Casimir bounds for Fe₃Cu as a cubane

Sites 1, 2, 3 are Fe³⁺ (s = 5/2); site 4 is Cu²⁺ (s = 1/2). H = Σ J Sᵢ·Sⱼ over 6 bonds (model values, cm⁻¹):
J = 60 on 1–4, 2–4, 3–4
J = 20 on 1–2, 1–3, 2–3
Bound E₀, the lowest of its 432 energies, by splitting H into solvable pieces.

Bounds are rounded outwards (lower ones down, upper ones up). Gaps come from the printed bounds.

If H is a sum of pieces, E₀ is at least the sum of their lowest eigenvalues. S(A) sums the spins on the sites A, so S(A)² = Σ s(s+1) + 2Σ Sᵢ·Sⱼ. Two such spins of sizes a and b, coupled to c (written a ⊗ b → c), have S(A)·S(B) = [c(c+1) − a(a+1) − b(b+1)]/2. Images are under the 6 symmetries generated by (2 3) and (1 2).

Minimizing each bond, E₀ ≥ −3×20×(5/2)×(5/2 + 1) − 3×60×(1/2)×(5/2 + 1) = −840. That would need S₁·S(2,3,4) = −2×8.75 − 1.75 = −19.25, below its minimum −16.25.

A star is a site with some of its neighbours. A linear program shares the couplings among stars:
  10 S₁·S(2,3,4) ≥ −10×(5/2)×(11/2 + 1) = −162.5; likewise S₂·S(1,3,4) and S₃·S(1,2,4)
  50 S₄·S(1,2,3) ≥ −50×(1/2)×(15/2 + 1) = −212.5
Pairs in several pieces get their full J: 2×10 = 20 on 1–2; 50 + 10 = 60 on 1–4 (and pairs equivalent by symmetry). So E₀ ≥ −3×162.5 − 212.5 = −700. No weights do better: ⟨Sᵢ·Sⱼ⟩ = −89/12 on 1–2, 1–3, 2–3; −17/12 on 1–4, 2–4, 3–4 obeys all such inequalities at this energy. But it makes S(1,2,3,4)² = 27 + 2×(−3×89/12 − 3×17/12) = −26, below its minimum 0.

Adding triangles and tetrahedra:
  10 S(1,2,3,4)² ≥ 0
  40 S₄·S(1,2,3) ≥ −40×(1/2)×(15/2 + 1) = −170
Pairs in several pieces get their full J: 40 + 20 = 60 on 1–4. Subtract the squares' s(s+1) terms, 30×8.75 + 10×0.75 = 270. So E₀ ≥ −170 − 270 = −440. Bicliques such as S(1,2)·S(3,4) gain nothing.

S(A)², S(B)² and S(A)·S(B) commute, so mixed pieces are solvable too, bonded or not:
  60 S₄·S(1,2,3) + 10 S(1,2,3)² is least at 1/2 ⊗ 3/2 → 1: 60×(−1.25) + 10×3.75 = −37.5
Subtract the squares' s(s+1) terms, 30×8.75 = 262.5. So E₀ ≥ −37.5 − 262.5 = −300.

Any state's mean energy bounds E₀ from above. A collinear state with 2, 3 down frustrates 1–4, 2–3 and gives −2×125 − 2×75 + 75 + 125 = −200. In a coupled state Sᵢ acts as gᵢS(A) (projection theorem), with g = 1 at first. Joining A to B adds the energy K times the product S(A)·S(B), where K = Σ J gᵢgⱼ over the bonds between them:
  Align S(1,4) to 3: g = 1/6 for s = 1/2 and 5/6 for s = 5/2, inner bonds 60×1.25 = 75.
  S₂ with S₃, 5/2 ⊗ 5/2 → 3: product (12 − 8.75 − 8.75)/2 = −2.75, K = 20, energy −55; g scales by 1/2 and 1/2.
  S(1,4) with S(2,3), 3 ⊗ 3 → 0: product (0 − 12 − 12)/2 = −12, K = 2×20×(1/2)×(5/6) + 2×60×(1/6)×(1/2) = 80/3, energy −320.
So E₀ ≤ 75 − 55 − 320 = −300, with S = 0.

method | certified E₀ | relative gap to −300.00
6 bonds | ≥ −840.00 | 180%
+ 16 stars | ≥ −700.00 | 133%
+ 5 triangles and tetrahedra | ≥ −440.00 | 47%
+ 3 bicliques | ≥ −440.00 | 47%
1 piece as above | ≥ −300.00 | 0
SDP, ⟨O†O⟩ ≥ 0 for O linear in the spins (2 moments, <0.1 s) | ≥ −330.01 | 10%
SDP, O quadratic (6 moments, <0.1 s) | ≥ −302.51 | 0.84%
collinear | ≤ −200.00 | 33%
coupled | ≤ −300.00 | 0

The bounds meet: E₀ = −300 cm⁻¹ exactly, and the coupled state minimizes every piece of the last split at once.